How small can Pt⁶⁷⁺ be?

Pt⁶⁷⁺ (sodium-like platinum) has 11 electrons and a fixed nucleus, with H = Σᵢ(−½∇ᵢ² − 78/rᵢ) + W (continuum, nonrelativistic, atomic units), where W sums 1/rᵢⱼ over 55 pairs. What do bounds on energies prove about ⟨Σrᵢ⟩, ⟨Σrᵢ²⟩ and ⟨Σ1/rᵢ²⟩ in an exact ground state, of energy E?

Bounds are rounded outwards (lower ones down, upper ones up), as are the two percentages that pin ⟨Σ1/rᵢ²⟩. The gap and percentages come from the printed numbers.

The Hartree–Fock determinant [Ne] 3s ²S gives E ≤ −11772. So for an observable A and any number t, a lower bound L on H + tA gives, in the ground state, t⟨A⟩ ≥ L − E ≥ L + 11772. Smearing the 11 electrons to Gaussians of width s lowers their repulsion, and their difference from a screening charge (charges q shaped like exp(−r²/a²)) has a positive Coulomb energy. Dropping that square gives Onsager's inequality W ≥ Σᵢu(rᵢ) − D, with u(r) = maxₛ[Σq erf(r/√(a² + s²))/r − 1/(√(2π)s)] and D = ΣΣqq′/√(π(a² + a′²)). That leaves independent electrons, whose lowest levels we add up. At t = 0, (q, a) = (1.7, 0.019), (6, 0.056), (3.1, 0.12) gives D ≤ 751.16 (the unrounded sum of self-energies near 60.7, 256, 31.9 and cross terms near 195, 48.9, 158). At a few radii, with one term for each Gaussian and the smeared electron's self-energy last, adding the terms as rounded:

r | best s | u(r) | screened charge 78 − ru
0.01 | 0.013 | 78 + 117 + 29 − 31 = 193 | 76.1
0.02 | 0.016 | 63 + 112 + 29 − 25 = 179 | 74.4
0.05 | 0.026 | 33.0 + 89.7 + 27.0 − 15.3 = 134.4 | 71.3
0.1 | 0.047 | 16.9 + 56.8 + 22.6 − 8.5 = 87.8 | 69.2
0.2 | 0.098 | 8.5 + 29.6 + 14.4 − 4.1 = 48.4 | 68.3
0.5 | 0.26 | 3.38 + 11.91 + 6.12 − 1.53 = 19.88 | 68.1

Lower bounds on the filled levels of −½∇² − 78/r + u are 1s² −2862.77, 2s² −650.79, 2p⁶ −638.77, 3s −276.56, so E ≥ −11136.30 − 751.16 ≥ −11888. That gap, 116 or 0.99% of the upper bound's size, gets divided by t, so t can't be small, while a large t distorts the atom.

The virial theorem puts the kinetic energy at T ≤ 11888. Hardy's inequality gives ⟨Σ1/rᵢ²⟩ ≤ 8T ≤ 95104. Filling oscillator shells, 2 × 1.5 + 6 × 2.5 + 3 × 3.5 = 28.5, gives ⟨Σrᵢ²⟩ ≥ 28.5²/2T ≥ 0.0341. Filling hydrogenic ones gives ⟨Σ1/rᵢ⟩ ≤ 2√((2/2 + 8/8 + 1/18)T) ≤ 313, so ⟨Σrᵢ⟩ ≥ 11²/313 ≥ 0.386. Adding tA to the one-electron potential, and refitting the screening, gives, around the best t:

A | t | L | ⟨A⟩
Σ1/rᵢ² | −0.015 | −12373 | ≤ 40067
Σ1/rᵢ² | −0.03 | −12937 | ≤ 38834
Σ1/rᵢ² | −0.07 | −15095 | ≤ 47472
Σ1/rᵢ² | 0.015 | −11464 | ≥ 20533
Σ1/rᵢ² | 0.03 | −11090 | ≥ 22733
Σ1/rᵢ² | 0.07 | −10267 | ≥ 21500
Σrᵢ | 1500 | −10810 | ≥ 0.641
Σrᵢ | 3000 | −9822 | ≥ 0.650
Σrᵢ | 7000 | −7400 | ≥ 0.624
Σrᵢ² | 7000 | −11433 | ≥ 0.0484
Σrᵢ² | 15000 | −11004 | ≥ 0.0512
Σrᵢ² | 30000 | −10303 | ≥ 0.0489

With the term 15000r², (q, a) = (1.7, 0.019), (6.1, 0.053), (3.2, 0.093) gives D ≤ 862.97 and, per electron, the lower bounds 1s² −2839.04, 2p⁶ −556.63, 2s² −543.06, 3d −36.87, so H + tA ≥ −10140.85 − 862.97 ≥ −11004. Hence ⟨Σrᵢ²⟩ ≥ (−11004 + 11772)/15000 ≥ 0.0512. Compared with t = 0, this filling has 1 more in 3d, with 1 fewer in 3s.

With the term 3000r, (q, a) = (1.5, 0.018), (5, 0.047), (4.5, 0.084) gives D ≤ 878.82 and, per electron, the lower bounds 1s² −2785.81, 2p⁶ −439.15, 2s² −416.12, 3d 96.38, so H + tA ≥ −8942.38 − 878.82 ≥ −9822. Hence ⟨Σrᵢ⟩ ≥ (−9822 + 11772)/3000 ≥ 0.650.

The term −0.03/r² lowers the effective l of s states to √(¼ − 0.06) − ½ = −0.064. Then (q, a) = (1.8, 0.018), (6, 0.054), (3.2, 0.12) gives D ≤ 804.12 and, per electron, the lower bounds 1s² −3280.54, 2s² −694.57, 2p⁶ −649.04, 3s −287.92, so H + tA ≥ −12132.38 − 804.12 ≥ −12937. Hence ⟨Σ1/rᵢ²⟩ ≤ (−12937 + 11772)/(−0.03) ≤ 38834.

For comparison, per electron in the determinant's (not canonical) orbitals:

subshell | ⟨1/r²⟩ | ⟨r⟩ | ⟨r²⟩
1s | 12036 | 0.0194 | 0.000502
2s | 1387 | 0.0804 | 0.00755
2p | 460 | 0.0679 | 0.00556
3s | 377 | 0.187 | 0.0398
sum over all 11 | 29983 | 0.794 | 0.0893

So ⟨Σ1/rᵢ²⟩, of which 1s supplies 80%, is pinned between 75% and 130% of the determinant's value. The bound on ⟨Σrᵢ⟩ reaches 82% (from T alone, 49%), and that on ⟨Σrᵢ²⟩, of which 3s supplies 45%, reaches 57% (from T alone, 38%). Neither gets an upper bound, since for t < 0 the energy is unbounded below.